Weighted cluster bounds for the Hubbard model with exchange on a two-dimensional net with hexagons, 8-rings and four sites per cell at n = 1

Spin-½ electrons move on an infinite two-dimensional lattice with sites A, B, C and D in each cell. Each cell's bonds, with the far end's cell offset in brackets, are of three types:
  α: A–B, A–D, B–C(1,1), C–D(1,1)
  β: A–C
  γ: C–A(0,1)
Coordination numbers are 4 for A and C, and 2 for B and D.

  H = Σ_bonds [−t T_ij + J S_i·S_j] + Σ_sites (U/2) q_i²,

with T_ij = Σ_σ (c†_iσ c_jσ + h.c.), q_i = n_i − 1 and S_i the spin at i. Here t = 1, J = 1 and U = 8. There is n = 1 electron per site, and e is the ground-state energy per site. How well do clusters of 2 to 8 sites bound e from below?

Bounds are rounded outwards (lower ones down, upper ones up), and levels are rounded down unless marked “about”. Unless stated otherwise, gaps and percentages come from the printed numbers.

Single bonds. Sharing each site's terms equally among its bonds writes H as a sum of two-site operators h.
  α, 4 per cell (1 = A, 2 = B): h = −T_12 + S_1·S_2 + q_1² + 2 q_2². With N = 0 to 4 electrons the lowest levels are 3, 1.5 − 0.5√5 ≥ 0.3819, 1.125 − 0.125√481 ≥ −1.6165, 1.5 − 0.5√5 ≥ 0.3819 and 3.
  β, 1 per cell (1 = A, 2 = C): h = −T_12 + S_1·S_2 + (q_1² + q_2²). The levels are 2, 0, 0.625 − 0.125√377 ≥ −1.8021, 0 and 2.
  γ, 1 per cell (1 = C, 2 = A): the same h as β.
The minima add, so e ≥ [4 × (−1.6165) − 1.8021 − 1.8021]/4 ≥ −2.5176.

Upper bounds come from trial states. Uncorrelated sites, filled at random so as to minimize just the on-site terms, have energy 0. A Hartree–Fock state in a doubled cell (local spins up to 0.47, hardly any net spin) gives e ≤ −0.7014. Separate strips holding 11/12 of the bonds, in matrix-product states of bond dimension 120, give e ≤ −0.8318. A gap is the distance from a lower bound to −0.8318, relative to the energy 0.8318 gained over the uncorrelated sites.

Anderson's clusters. Averaging a ground state over the lattice's symmetries keeps its energy and gives equivalent terms equal means. The equivalent sites are A ~ C and B ~ D. So if a cluster operator h has the same total coefficient, for each type of term, as one cell of H, then 4e = ⟨h⟩, which is at least the lowest level λ of h over all sectors of particle number and Sᶻ. Particle–hole symmetry makes a chemical potential unnecessary. A cluster's means refer to the lowest state of h, or to a mixture if there are several. Several clusters (I, II, …) may share h, and then their λ add. In equal sharing, each of them counts once for every symmetric copy that it has per cell. The table gives the lower bound on e when each total is shared equally, and when the shares are optimized. Sites are named by position, so B10 is site B of cell (1,0).
row | sites | shape | bonds | largest sector | equal weights | optimized | gap | seconds
(a) | A00 B00 C00; A00 C00 A01 | path; path | 1α 1β; 1β 1γ | 9 | −2.1535 | −2.0116 | 142% | 0.1
(b) | A00 B00 C00; B00 C11 A12 | path; path | 1α 1β; 1α 1γ | 9 | −1.7617 | −1.6392 | 97% | 0.1
(c) | A00 B00 C00 A01 | path | 1α 1β 1γ | 36 | −2.0400 | −2.0088 | 142% | <0.1
(d) | A00 C00 A01 D11 | star | 1α 1β 1γ | 36 | −1.7493 | −1.5536 | 87% | <0.1
(e) | A00 B00 C00 A01 D11 | tree | 2α 1β 1γ | 100 | −1.6676 | −1.5492 | 86% | 0.2
(f) | B00 A11 C11 A12 D22 | star | 2α 1β 1γ | 100 | −1.2351 | −1.0553 | 27% | 0.1
(g) | A00 B00 C00 D00 A01 D11 | tree | 3α 1β 1γ | 400 | −1.3354 | −1.2681 | 52% | 0.4
(h) | A00 B00 A11 C11 A12 D22 | tree | 3α 1β 1γ | 400 | −1.2737 | −0.9867 | 19% | 0.7
(i) | A00 B00 C00 A01 A11 C11 D11 | 6-ring, one dangling site | 4α 2β 1γ | 1225 | −1.3113 | −1.1866 | 43% | 2
(j) | A00 B00 A11 C11 A12 A22 D22 | tree | 4α 1β 1γ | 1225 | −1.3285 | −0.9776 | 18% | 1
(k) | A00 B00 C00 A01 A11 C11 D11 A12 | 6-ring, two dangling sites | 4α 2β 2γ | 4900 | −1.2602 | −1.1815 | 42% | 10
With equal weights (c), (g), (h), (i), (j) and (k) each lose to some smaller cluster. Optimized, (f) with 5 sites beats every equal-weight row. At equal size, optimized (j) beats (i) despite having fewer bonds.

Number the sites as listed, from 1. Row (a) has bonds α 12, β 13 in I and β 12, γ 23 in II. Its optimized weights round to
  h on I = −4 T_12 − 0.77 T_13 + 4 S_1·S_2 + 0.8 S_1·S_3 + 4.84 q_1² − 0.02 q_3² + 8 q_2².
  h on II = −0.23 T_12 − T_23 + 0.2 S_1·S_2 + S_2·S_3 − 0.01 q_1² + 2.56 q_2² + 0.63 q_3².
With 0, 1, 2, … electrons the lowest levels are about 12.82, 2.08, −6.427, −6.432, −6.427, 2.08, 12.82 on I; 3.18, 0.18, −1.619, −1.615, −1.619, 0.18, 3.18 on II. The proved minima give e ≥ [−6.4316 − 1.6188]/4 = −2.0126. A separate certificate, not shown, has less rounded coefficients, and its own minima over all particle numbers give −2.0116.

Row (f) has bonds α 13 35, β 23, γ 34. Its optimized weights round to
  h = −4(T_13 + T_35)/2 − T_23 − T_34 + 4(S_1·S_3 + S_3·S_5)/2 + S_2·S_3 + S_3·S_4 − 0.14 q_2² + 8.28 q_3² − 0.14 q_4² + 8(q_1² + q_5²)/2.
The levels are about 16.00, 6.15, −0.45, −4.09, −4.220, −4.221, −4.220, −4.09, −0.45, 6.15, 16.00. The proved minimum gives e ≥ −4.2214/4 ≥ −1.0554. A separate certificate with less rounded coefficients gives −1.0553.

Row (h) has bonds α 12 24 46, β 34, γ 45. Its optimized weights round to
  h = −0.89 T_12 − 2.05 T_24 − 1.06 T_46 − T_34 − T_45 − 0.19 S_1·S_2 + 1.91 S_2·S_4 + 2.28 S_4·S_6 + S_3·S_4 + S_4·S_5 + 0.06 q_1² − 0.14 q_3² + 8.21 q_4² − 0.13 q_5² + 8.3 q_2² − 0.3 q_6².
The levels are about 16.00, 5.51, −3.24, −3.74, −3.922, −3.947, −3.947, −3.947, −3.922, −3.74, −3.24, 5.51, 16.00. The proved minimum gives e ≥ −3.9468/4 = −0.9867.

Row (j) has bonds α 12 24 47 67, β 34, γ 45. In its certificate, h is the sum over rows of the coefficient times the average of the operators.
operators | equal share | mean at equal shares (uncertified) | optimized coefficient, rounded
T_ij on α bonds, total −4:
  T_12, T_67 | 1/2 | 1.03 | −0.89
  T_24, T_47 | 1/2 | 0.39 | −3.11
q_i² on A and C, total 8:
  q_1², q_6² | 2/5 | 0.08 | −0.18
  q_3² | 1/5 | 0.10 | −0.04
  q_4² | 1/5 | 0.21 | 8.27
  q_5² | 1/5 | 0.10 | −0.05
S_i·S_j on α bonds, total 4:
  S_1·S_2, S_6·S_7 | 1/2 | −0.64 | 0.06
  S_2·S_4, S_4·S_7 | 1/2 | −0.13 | 3.94
The terms that leave no choice add −T_34 − T_45 + 8(q_2² + q_7²)/2 + S_3·S_4 + S_4·S_5.
The levels are about 16.00, 6.62, 0.40, −3.52, −3.79, −3.902, −3.910, −3.910, −3.910, −3.902, −3.79, −3.52, 0.40, 6.62, 16.00. The proved minimum gives e ≥ −3.9101/4 ≥ −0.9776. Equal weights let ⟨T_12⟩ exceed ⟨T_24⟩ by 0.64, and the optimum brings both to about 0.58.

Reweighting (j) gains 0.3509, or 71% of its gap at equal weights. By the unrounded bounds of separate runs, reweighting only S_i·S_j gives 60% of that gain, only q_i² gives 22% and only T_ij gives 21%. Reweighting all but S_i·S_j gives 79%, all but q_i² gives 62% and all but T_ij gives 81%.

The gap 0.1458 of (j) splits among the terms of H by the difference of their uncertified means:
term | coefficient per site | mean in the bound | in the best trial state | part of the gap
T_ij on α bonds | −1 | 0.57733 | 0.47135 | 0.1060
T_ij on β bonds | −0.25 | 0.42996 | 0.40245 | 0.0069
T_ij on γ bonds | −0.25 | 0.42996 | 0.18886 | 0.0603
q_i² on A and C | 2 | 0.09487 | 0.07322 | −0.0433
q_i² on B and D | 2 | 0.06298 | 0.04723 | −0.0315
S_i·S_j on α bonds | 1 | −0.38646 | −0.35894 | 0.0275
S_i·S_j on β bonds | 0.25 | −0.22887 | −0.25928 | −0.0076
S_i·S_j on γ bonds | 0.25 | −0.22887 | −0.11912 | 0.0274
These approximate parts add up to 0.1457.

Result: −0.9776 ≤ e ≤ −0.8318, a gap of 18%. The lower bound comes from row (j), as worked above. The best mean-field energy found, −0.7014, is too high by 0.1304 to 0.2762.